Ground-space overlaps and the gap of a 4-state chain with a matrix-product ground state

On an infinite chain with the states |0⟩, |1⟩, |2⟩, |3⟩, Ω has amplitudes ⋯A(s₁)A(s₂)⋯, where
A(0) = [[1,−1], [0,−1]]
A(1) = [[1,2], [−1,−1]]
A(2) = [[1,1], [2,1]]
A(3) = [[1,2], [−2,−1]]
In H = Σhᵢ, each h projects 2 adjacent sites on the kernel of their density matrix in Ω. Bound the bulk gap Δ.

All bounds are rounded outwards (lower ones down, upper ones up). Percentages come from the printed bounds.

The entries of A(s₁)A(s₂) give the 2-site states that occur in Ω:
(1,1): |00⟩ + 2|01⟩ − |02⟩ + 3|03⟩ + |10⟩ − |11⟩ + 5|12⟩ − 3|13⟩ + |20⟩ + 3|22⟩ − |23⟩ + |30⟩ − |31⟩ + 5|32⟩ − 3|33⟩
(1,2): 3|01⟩ + 3|03⟩ − 3|10⟩ + 3|12⟩ − 2|20⟩ + |21⟩ + 2|22⟩ + |23⟩ − 3|30⟩ + 3|32⟩
(2,1): |01⟩ − 2|02⟩ + 2|03⟩ − |10⟩ − 3|12⟩ + |13⟩ + 2|20⟩ + |21⟩ + 4|22⟩ − 2|30⟩ − |31⟩ − 4|32⟩
(2,2): |00⟩ + |01⟩ − |02⟩ + |03⟩ + 2|10⟩ − |11⟩ − 2|12⟩ − |13⟩ − 3|20⟩ + 3|21⟩ + 3|22⟩ + 3|23⟩ + 3|30⟩ − 3|31⟩ − 3|32⟩ − 3|33⟩
They span 4 of 16 dimensions. Products of length 1 span all 2×2 matrices and 2 sites have exactly 4 zero-energy states. So on any longer stretch those differ only by their end indices, and Ω is the infinite chain's only one.

Lower bounds. Let εₘ be the least nonzero level of m consecutive terms with open ends. Terms more than 1 apart commute, so their products are ≥ 0, and ‖h‖ ≤ 1. Squaring the block and adding its translates, as Knabe did, then gives Δ ≥ (mεₘ − 1)/(m − 1). Gosset and Mozgunov's weights j(m + 1 − j) on the terms give (25/21)(ε₄ − 1/5) at m = 4. A semidefinite program also finds a γ for which H² − γH splits into positive m-term pieces and positive distant products, so Δ ≥ γ.
m | largest matrix | εₘ ≥ | Knabe | Gosset–Mozgunov | unknowns in the program | γ | seconds
2 | 64 | 0.4048 | none | none | 78 | 0.0175 | 0.04
3 | 256 | 0.3433 | 0.0149 | 0.0601 | 1830 | 0.1973 | 3
4 | 1024 | 0.2961 | 0.0614 | 0.114 | – | not run | 1

The transfer map E(X) = ΣA(s)XA(s)ᵀ is [[4,4,4,10], [−1,−2,−4,−2], [−1,−4,−2,−2], [9,5,5,4]] on X₁₁,X₁₂,X₂₁,X₂₂. From (x − 2)(x − 12)(x² + 10x + 26) = 0 its top eigenvalue is λ = 12, with left eigenvector L = [[2,1], [1,2]] and right R = [[82,−13], [−13,76]]. The next in modulus is 5.10e^(±0.94πi), so the correlation length is 1.17.

Inner products of n-site ground states are entries of Eⁿ:
E²: [[98,42,42,64], [−16,6,2,−6], [−16,2,6,−6], [62,26,26,86]]
E³: [[884,460,460,1068], [−126,−114,−122,−200], [−126,−122,−114,−200], [970,522,522,860]]
E⁴: [[12228,6116,6116,11272], [−2068,−788,−804,−1588], [−2068,−804,−788,−1588], [10576,5048,5048,11052]]
They fix δ = ‖G_XY G_YZ − G_XYZ‖, where G projects on the zero-energy states of adjacent stretches X, Y, Z. Following Fannes, Nachtergaele and Werner, cover the chain by blocks XY of m terms, s = |X| = |Z| sites apart. Each is at least εₘ(1 − G), and those projectors add up to an operator with gap at least 1 − 2δ. Averaging over the s placements gives Δ ≥ (s/m)εₘ(1 − 2δ):
2+1+2 sites: δ ≤ 0.574, no bound
2+2+2 sites: δ ≤ 0.235, Δ ≥ (2/3)·0.3433·0.53 ≥ 0.121
3+2+3 sites: δ ≤ 0.237, Δ ≥ (3/4)·0.2961·0.526 ≥ 0.116
Nachtergaele's martingale method instead sorts an excitation by the leftmost site Z at which it leaves the ground space. If YZ has n sites and m terms, X is infinite and δ√n < 1, then Δ ≥ εₘ(1 − δ√n)²/m:
∞+2+1 sites: δ ≤ 0.239, δ√3 ≤ 0.414, Δ ≥ 0.4048·0.586²/2 ≥ 0.0695
∞+3+1 sites: δ ≤ 0.114, δ√4 ≤ 0.228, Δ ≥ 0.3433·0.772²/3 ≥ 0.0682
∞+4+1 sites: δ ≤ 0.0523, δ√5 ≤ 0.117, Δ ≥ 0.2961·0.883²/4 ≥ 0.0577

One site has density matrix [[698,−185,−50,−306], [−185,542,107,624], [−50,107,1370,−264], [−306,624,−264,870]]/3480. A single mode Σₓe^(ikx)(Oₓ − ⟨O⟩)Ω is orthogonal to Ω, so Δ is at most its energy f/S, where f and S are the Fourier sums over all x of ⟨O₀†HOₓ⟩ and of the connected Cₓ = ⟨O₀†Oₓ⟩. Cₓ and S come from unrounded values. The 9 best distinct bounds from the |s⟩⟨t|, with k the best multiple of π/2 or π/3 for each O:
O | ⟨O⟩ | C₀, C₁, C₂ | f | k | S | Δ ≤
|0⟩⟨0| | 0.201 | 0.160, −0.0333, 0.0131 | 0.1984 − 0.01794 cos k | π | 0.2679 | 0.808
|0⟩⟨3| | −51/580 | 0.242, −0.0286, 0.0111 | 0.365 − 0.00140 cos k | π | 0.334 | 1.10
|1⟩⟨1| | 0.156 | 0.131, −0.0173, 0.00593 | 0.206 − 0.00580 cos k | π | 0.182 | 1.17
|2⟩⟨0| | −5/348 | 0.200, −0.0187, −0.00701 | 0.228 − 0.0239 cos k | 2π/3 | 0.228 | 1.06
|2⟩⟨1| | 0.0307 | 0.155, −0.00202, 0.0112 | 0.1861 + 0.01887 cos k | π | 0.1977 | 0.846
|2⟩⟨2| | 137/348 | 0.239, 0.0265, −0.0152 | 0.259 + 0.154 cos k | 2π/3 | 0.244 | 0.746
|2⟩⟨3| | −11/145 | 0.244, −0.0266, 0.0336 | 0.275 + 0.00488 cos k | π | 0.408 | 0.663
|3⟩⟨0| | −51/580 | 0.193, −0.0286, 0.0111 | 0.294 − 0.0163 cos k | π | 0.284 | 1.10
|3⟩⟨2| | −11/145 | 0.388, −0.0266, 0.0336 | 0.4672 + 0.02787 cos k | π | 0.5516 | 0.797
Optimizing a plane wave of one tensor that replaces the A's on 1, 2, 3, 4 sites (12, 48, 192, 768 parameters, 2 s) gives Δ ≤ 0.210, 0.2053, 0.2052, 0.2052 at k = π.

So 0.1973 ≤ Δ ≤ 0.2052, a width of 3.8% of the upper bound. Overlapping blocks reach 59% of the upper bound, and the martingale method 34%.